Stability against breakup of charges (−1, +3, −1, −1, −1) of masses (5, 2, 1, 1, 1)

Five point charges move in continuous three-dimensional space, with H = Σ pᵢ²/2mᵢ + Σᵢ<ⱼ qᵢqⱼ/rᵢⱼ and ħ = 1. Particles 1 to 5 have charges −1, +3, −1, −1, −1 and masses 5, 2, 1, 1, 1. E is the bottom of the spectrum, at zero total momentum. No exclusion principle is imposed, as if identical particles were bosons or all had different internal states. Labels such as 12 name groups of particles. Is there a bound state, and by how much?

All bounds are rounded outwards (lower ones down, upper ones up). Percentages come from the printed numbers and, except the first trial function's, are rounded down.

By the HVZ theorem the continuum starts at the lowest breakup into two fragments. A trial energy proves binding only against lower bounds on those. A fragment with no attraction counts as 0, and a pair with attraction −g/r and ν = 1/mᵢ + 1/mⱼ has −g²/(2ν). Triples are bounded below by a verified local energy (Barta) or by their pairs, and quadruples by a splitting into triples. Upper bounds come from Gaussians or from their own breakups. Rounded outwards:
12: g = 3, ν = 0.7, energy [−6.4286, −6.4285]
23, 24, 25: g = 3, ν = 1.5, energy −3
123, 124, 125: [−8.1500, −8.1336], at least 26% below its pair 12
234, 235, 245: [−4.8946, −4.8836], at least 62% below its pair 23
1234, 1235, 1245: [−9.0281, −8.9020]
2345: [−5.9198, −5.8195]

The breakups, up to symmetry, are:
fragments | their charges | energy
1234 + 5 | 0, −1 | [−9.0281, −8.9020]
123 + 45 | +1, −2 | [−8.1500, −8.1336]
345 + 12 | −3, +2 | [−6.4286, −6.4285]
2345 + 1 | 0, −1 | [−5.9198, −5.8195]
234 + 15 | +1, −2 | [−4.8946, −4.8836]
134 + 25 | −3, +2 | −3
1345 + 2 | −4, +3 | 0
The lowest is 1234 + 5.

A first trial function is exp(−Σ aᵢⱼrᵢⱼ²), with a₁₂ = 5.1, a₂₃ = a₂₄ = a₂₅ = 0.23 and the rest zero. Its kinetic energy is (3/2)Σaν ≈ (3/2)(5.1 × 0.7 + 3 × 0.23 × 1.5) ≈ 6.91. Each ⟨1/r⟩ is √(8/(πΩ)), where Ω is the pair's resistance in a network of conductances aᵢⱼ: Ω₁₂ = 0.1961, Ω₁₃ = Ω₁₄ = Ω₁₅ = 4.544, Ω₂₃ = Ω₂₄ = Ω₂₅ = 4.348, Ω₃₄ = Ω₃₅ = Ω₄₅ = 8.696. The potential energy is −3 × 3.604 + 3 × 0.7486 − 9 × 0.7653 + 3 × 0.5411 ≈ −13.83. The total, about −6.92, is 23% short of −9.0281.

Sums of such Gaussians, symmetrized and with every aᵢⱼ locally optimized as a random search adds terms, under a growing cap on their widths, give in ball arithmetic the upper bounds U. Margins are relative, and rounded down.
Gaussians | U | margin below −9.0281 | below −8.9020 (no proof) | seconds
1 | −7.66 | −15.2% | −14.0% | 0.02
4 | −8.84 | −2.09% | −0.697% | 0.1
12 | −8.98 | −0.533% | 0.876% | 0.7
35 | −9.0154 | −0.141% | 1.27% | 2.1
100 | −9.0210 | −0.0787% | 1.33% | 6.8
300 | −9.0217 | −0.0709% | 1.34% | 38

The best U is 0.12 below the fragments' own upper bound, but two upper bounds prove nothing. Binding stays unproved until 1234 + 5 can be shown to lie above −9.0217. A separate splitting of H into triples gives E ≥ −9.413, so the binding energy is at most 0.511.

In the last trial state (⟨1/r⟩ is rounded so as to raise the energy, and ⟨r⟩ is uncertified):
pairs | qᵢqⱼ | ⟨1/r⟩ | ⟨r⟩ | ⟨r⟩ of the pair alone
12 | −3 | 4.2303 | 0.356 | 0.350
13, 14, 15 | +1 | 1.0608 | 1.55 | –
23, 24, 25 | −3 | 1.1510 | 1.53 | 0.750
34, 35, 45 | +1 | 0.60836 | 2.34 | –